Glauber dynamics of the Ising ferromagnet in a field on the anisotropic honeycomb lattice

Every site of the anisotropic honeycomb lattice (each site has 2 zigzag bonds and 1 vertical bond) has a spin + or −. A configuration's weight has a factor 5/2 per zigzag bond with equal spins, 5/4 per vertical bond with equal spins and 5 per +. At rate 1 each site is redrawn given the rest. Bound the generator's least nonzero decay rate Δ, for all large periodic systems whose sides are multiples of 6 cells.

All bounds and ranges are rounded outwards (lower limits down, upper ones up). The percentage width comes from the printed bounds.

Dobrushin's bound. A one-site difference between two coupled copies heals at rate 1. It spreads to a neighbour no faster than its influence, the total variation by which it changes that neighbour's law. So Δ ≥ 1 − Σ influence. Throughout, outside neighbours are treated as independent, even if shared or adjacent, which only adds cases. A site's law, as one neighbour (the partner) changes, with one row for each value of its odds:
other neighbours | odds +:− without the partner | P(+) if the partner is +, − | influence (decimals rounded up)
zigzag bond:
zigzag +, vertical + | 125:8 | 625/641, 25/29 | 0.1130
zigzag +, vertical − | 10:1 | 25/26, 4/5 | 21/130
zigzag −, vertical + | 5:2 | 25/29, 1/2 | 21/58
zigzag −, vertical − | 8:5 | 4/5, 16/41 | 84/205
vertical bond:
zigzag ++ | 125:4 | 625/641, 25/26 | 225/16666
zigzag +− | 5:1 | 25/29, 4/5 | 9/145
zigzag −− | 4:5 | 1/2, 16/41 | 9/82
Here 1 − (2·84/205 + 1·9/82) gives Δ ≥ 29/410.

Pairs. Minus the generator is a sum H of projectors hₓ = 1 − (conditional average over site x), which commute unless adjacent, so H² ≥ H + Σ{h,h′} over bonds. Also {h,h′} ≥ −c(h + h′), with c the two sites' maximal correlation given the rest. The largest distinct values:
bond | their odds without each other | joint weights | c²
zigzag | 8:5, 8:5 | [[64,16], [16,25]] | 1344²/(80·41·80·41) = 7056/42025
vertical | 4:5, 4:5 | [[16,16], [16,25]] | 144²/(32·41·32·41) = 81/6724
So the largest c on each bond equals the largest influence, and this gains nothing on Dobrushin.

The coefficient of h may depend on the other sites, which h leaves alone. An exact check shows {h,h′} + ah + a′h′ ≥ 0 with these a, listed by the site's odds without its partner, for partner +, −:
zigzag bond: 125:8 → 0.26, −0.01; 10:1 → 0.31, 0.02; 5:2 → 0.5, 0.19; 8:5 → 0.57, 0.27
vertical bond: 125:4 → 0.08, −0.03; 5:1 → 0.1, 0.01; 4:5 → 0.22, 0.04
Over its bonds, a site's a add up to 2·0.26 + 0.08 = 0.6 amid zigzag ++, vertical +; 2·0.31 − 0.03 = 0.59 amid zigzag ++, vertical −; −0.01 + 0.5 + 0.1 = 0.59 amid zigzag +−, vertical +; 0.02 + 0.57 + 0.01 = 0.6 amid zigzag +−, vertical −; 2·0.19 + 0.22 = 0.6 amid zigzag −−, vertical +; 2·0.27 + 0.04 = 0.58 amid zigzag −−, vertical −. The largest possible sum is 0.6, so Δ ≥ 0.4.

Clusters. A semidefinite program shares the products in H² among the bonds and the connected sets of k sites, so that each set's Σb{h,h′} + Σah is ≥ 0 for every boundary. Then Δ ≥ 1 − Σa, summed over the sets that contain a site.
k | shapes | boundary cases | Δ ≥ (each a constant) | Δ ≥ (each a depends on the neighbours) | unknowns in the latter | seconds
2 | 2 | 16 | 0.0707 | 0.424 | 14 | 0.02
3 | 2 | 60 | 0.279 | 0.634 | 55 | 0.1
4 | 5 | 187 | 0.429 | 0.701 | 132 | 1
5 | 8 | 698 | 0.491 | 0.714 | 345 | 36
Without the positive products of non-neighbours, k = 5 gives 0.498.

Upper bound. Δ ≤ ⟨H²⟩/⟨H⟩ for any test function. Take Σεₓuₓ, with u = 1, −1 on +, − and ε of one sign. With dₓ = hₓuₓ, the ratio is 1 + 2Σ_bonds Re(ε*ε′)⟨dd′⟩/Σ_sites |ε|²⟨d²⟩. Each average lies between its extremes over all boundary conditions of a surrounding patch:
patch | ⟨d²⟩ | ⟨dd′⟩ zigzag | ⟨dd′⟩ vertical | Δ ≤
6 sites (0.01 s) | 0.122 to 0.261 | −0.0549 to −0.0151 | −0.0115 to −0.0019 | 0.878
10 sites (0.02 s) | 0.124 to 0.161 | −0.0318 to −0.0154 | −0.00474 to −0.00206 | 0.796
14 sites (0.03 s) | 0.124 to 0.137 | −0.0193 to −0.0156 | −0.00301 to −0.00209 | 0.758
20 sites (0.5 s) | 0.124 to 0.129 | −0.0172 to −0.0157 | −0.00237 to −0.00211 | 0.741
Per cell, the last is 1 + (−4·0.0157 − 2·0.00211)/(2·0.129). So 0.714 ≤ Δ ≤ 0.741, a width of 3.6% of the upper bound.